One electron on the bare nuclei of C₃H₃NO₂ (SMILES Oc1ncco1)

The 9 nuclei of C₃H₃NO₂ are fixed by this idealized Z-matrix, in bohr and degrees:
O1
C2 O1 2.5
N3 C2 2.45 O1 125
C4 N3 2.6 C2 102 O1 180
C5 C4 2.6 N3 110 C2 0
O6 C5 2.6 C4 108 N3 0
H7 O1 1.85 C2 101 N3 0
H8 C4 2.05 N3 122 C2 180
H9 C5 2.05 C4 135 N3 180
One nonrelativistic electron in ℝ³ has H = −½Δ − Σ Zᵢ/rᵢ in atomic units. We enclose the deepest levels of this ion, C₃H₃NO₂⁴³⁺.

Bounds are rounded outwards (lower ones down, upper ones up). Percentages come from the printed numbers.

Near a nucleus Z, the other 8 attract by Φ + U₁ + U₂ + …, where the multipole Uₗ has the angular mean square (Mₗrˡ)²/(2l+1), so M₁ is the field. Its 1s level should be near e = −Z²/2 − Φ. Distances are shown rounded, but all sums use them unrounded.
O1: Φ = 6/2.5 + 7/4.39 + 6/6.38 + 6/6.37 + 8/4.30 + 1/1.85 + 1/8.27 + 1/8.16 ≈ 8.520, so e ≈ −40.520. The fields, 0.96 from C2, 0.43 from O6, 0.36 from N3, 0.29 from H7 and 4 more, combine to M₁ = 1.92; M₂ = 0.511 and M₃ = 0.212.
C2: Φ = 8/2.5 + 7/2.45 + 6/3.93 + 6/3.999 + 8/2.55 + 1/3.38 + 1/5.89 + 1/5.93 ≈ 12.854, so e ≈ −30.854. The fields, 1.3 from O1, 1.2 from O6, 1.2 from N3, 0.39 from C4 and 4 more, combine to M₁ = 0.658; M₂ = 0.872 and M₃ = 0.441.
N3: Φ = 8/4.39 + 6/2.45 + 6/2.6 + 6/4.26 + 8/4.29 + 1/4.26 + 1/4.08 + 1/6.29 ≈ 10.490, so e ≈ −34.990. The fields, 1.0 from C2, 0.89 from C4, 0.43 from O6, 0.41 from O1 and 4 more, combine to M₁ = 2.09; M₂ = 0.545 and M₃ = 0.247.
C4: Φ = 8/6.38 + 6/3.93 + 7/2.6 + 6/2.6 + 8/4.21 + 1/6.70 + 1/2.05 + 1/4.30 ≈ 10.554, so e ≈ −28.554. The fields, 1.0 from N3, 0.89 from C5, 0.45 from O6, 0.39 from C2 and 4 more, combine to M₁ = 1.88; M₂ = 0.557 and M₃ = 0.259.
C5: Φ = 8/6.37 + 6/3.999 + 7/4.26 + 6/2.6 + 8/2.6 + 1/7.36 + 1/4.19 + 1/2.05 ≈ 10.647, so e ≈ −28.647. The fields, 1.2 from O6, 0.89 from C4, 0.39 from N3, 0.38 from C2 and 4 more, combine to M₁ = 1.94; M₂ = 0.577 and M₃ = 0.274.
O6: Φ = 8/4.30 + 6/2.55 + 7/4.29 + 6/4.21 + 6/2.6 + 1/5.73 + 1/6.20 + 1/3.98 ≈ 10.161, so e ≈ −42.161. The fields, 0.92 from C2, 0.89 from C5, 0.43 from O1, 0.38 from N3 and 4 more, combine to M₁ = 1.98; M₂ = 0.512 and M₃ = 0.226.

Cutting space into disjoint balls and their exterior, with Neumann conditions, lowers every level. For a nucleus alone in a ball of radius d, the slopes of hydrogen's regular s and p solutions at Zd give floors, in units of Z²: O (d = 0.7) has its first two levels above −0.503×64 and −0.181×64; N (d = 0.8) has its first two levels above −0.503×49 and −0.181×49; C (d = 0.8) has its first two levels above −0.509×36 and −0.193×36; H (d = 0.5) has no level under −3.056. In C2's ball the others attract by at most Σ Z/(distance − 0.8) ≈ 8/1.7 + 7/1.65 + 6/3.13 + 6/3.20 + 8/1.75 + 1/2.58 + 1/5.09 + 1/5.13, which rounds up to 18.1. The exterior's potential is harmonic, so it is lowest on some ball's surface. For each ball, here are that attraction, the floors under its first two levels, and the floor under the potential on its surface.
ball | others | first | second | surface
O1 | 10.8 | −43.0 | −22.4 | −22.3
C2 | 18.1 | −36.5 | −25.1 | −25.6
N3 | 14.0 | −38.7 | −22.9 | −22.8
C4 | 14.2 | −32.6 | −21.2 | −21.7
C5 | 14.4 | −32.8 | −21.4 | −21.9
O6 | 13.0 | −45.2 | −24.6 | −24.5
H7 (the worst H) | 13.5 | −16.6 | – | −15.5
So at most 6 levels lie under ρ = −25.6, set by C2's surface, and the ground energy is at least −45.2, against −968 for the united atom.

With that count, Temple's lower bound lies about σ²/(−25.6 − e) under the energy of a trial function with variance σ². A plain 1s has σ² ≈ M₁²/Z² + 9M₂²/2Z⁴ + 45M₃²/Z⁶. The factor 1 + Σ Uₗ(1/(lZ²) + r/((l+1)Z)), over l ≤ L, cancels those multipoles and gains about 9M₁²/4Z⁴ + 15M₂²/2Z⁶ + 525M₃²/8Z⁸.
O1: σ² ≈ 1.92²/64 + 0.511²/910 + 0.212²/5825 ≈ 0.058, and with every remainder bounded it is at most 0.059, costing 0.059/14.9 = 0.0040. Polarizing gains 0.0020 + 7.5×10⁻⁶ + 1.8×10⁻⁷, and leaves σ² ≤ 0.00045, 4.5×10⁻⁵, 3.4×10⁻⁵ for L = 1, 2, 3.
C2: σ² ≈ 0.658²/36 + 0.872²/288 + 0.441²/1037 ≈ 0.015, and with every remainder bounded it is at most 0.016, costing 0.016/5.25 = 0.0030. Polarizing gains 0.00075 + 0.00012 + 7.6×10⁻⁶, and leaves σ² ≤ 0.0031, 0.00026, 3.6×10⁻⁵ for L = 1, 2, 3.
N3: σ² ≈ 2.09²/49 + 0.545²/534 + 0.247²/2614 ≈ 0.090, and with every remainder bounded it is at most 0.090, costing 0.090/9.39 = 0.0096. Polarizing gains 0.0041 + 1.9×10⁻⁵ + 6.9×10⁻⁷, and leaves σ² ≤ 0.00087, 0.00017, 0.00014 for L = 1, 2, 3.
C4: σ² ≈ 1.88²/36 + 0.557²/288 + 0.259²/1037 ≈ 0.099, and with every remainder bounded it is at most 0.11, costing 0.11/2.95 = 0.037. Polarizing gains 0.0061 + 5.0×10⁻⁵ + 2.6×10⁻⁶, and leaves σ² ≤ 0.0020, 0.00041, 0.00033 for L = 1, 2, 3.
C5: σ² ≈ 1.94²/36 + 0.577²/288 + 0.274²/1037 ≈ 0.11, and with every remainder bounded it is at most 0.11, costing 0.11/3.05 = 0.036. Polarizing gains 0.0065 + 5.4×10⁻⁵ + 2.9×10⁻⁶, and leaves σ² ≤ 0.0021, 0.00047, 0.00038 for L = 1, 2, 3.
O6: σ² ≈ 1.98²/64 + 0.512²/910 + 0.226²/5825 ≈ 0.062, and with every remainder bounded it is at most 0.062, costing 0.062/16.6 = 0.0037. Polarizing gains 0.0022 + 7.5×10⁻⁶ + 2.0×10⁻⁷, and leaves σ² ≤ 0.00039, 4.7×10⁻⁵, 3.6×10⁻⁵ for L = 1, 2, 3.

Lehmann's method treats the 6 functions together: if (H−λ)(H−ρ) is negative on the span of m of them, m levels lie between λ and ρ. Terms between sites are bounded by Cauchy–Schwarz. This and Ritz's upper bounds take 0.7 s of interval arithmetic. The table has each level's enclosure without polarization, its widths before rounding as L grows, and the best enclosure.
level | near | L=0 | widths at L=1, 2, 3 | best | width/Φ
1 | O6 | [−42.1652, −42.1613] | 2×10⁻⁵, 3×10⁻⁶, 2×10⁻⁶ | [−42.163538, −42.163535] | 3×10⁻⁵%
2 | O1 | [−40.5244, −40.5204] | 3×10⁻⁵, 3×10⁻⁶, 2×10⁻⁶ | [−40.522477, −40.522474] | 4×10⁻⁵%
3 | N3 | [−34.9995, −34.9898] | 9×10⁻⁵, 2×10⁻⁵, 1×10⁻⁵ | [−34.99397, −34.99395] | 0.0002%
4 | C2 | [−30.8571, −30.8541] | 0.0006, 5×10⁻⁵, 8×10⁻⁶ | [−30.855016, −30.855007] | 7×10⁻⁵%
5 | C5 | [−28.683, −28.647] | 0.0007, 0.0002, 0.0001 | [−28.6540, −28.6538] | 0.002%
6 | C4 | [−28.589, −28.554] | 0.0007, 0.0001, 0.0001 | [−28.5606, −28.5604] | 0.002%

The O levels spread over at least 1.64, from O6 up to O1. The C levels spread over at least 2.29, from C2 up to C4. To more digits C5's e is in [−28.6471811, −28.6471810], so level 5 lies between 0.00661 and 0.00682 below it. The balls' −45.2 was 7.2% too low.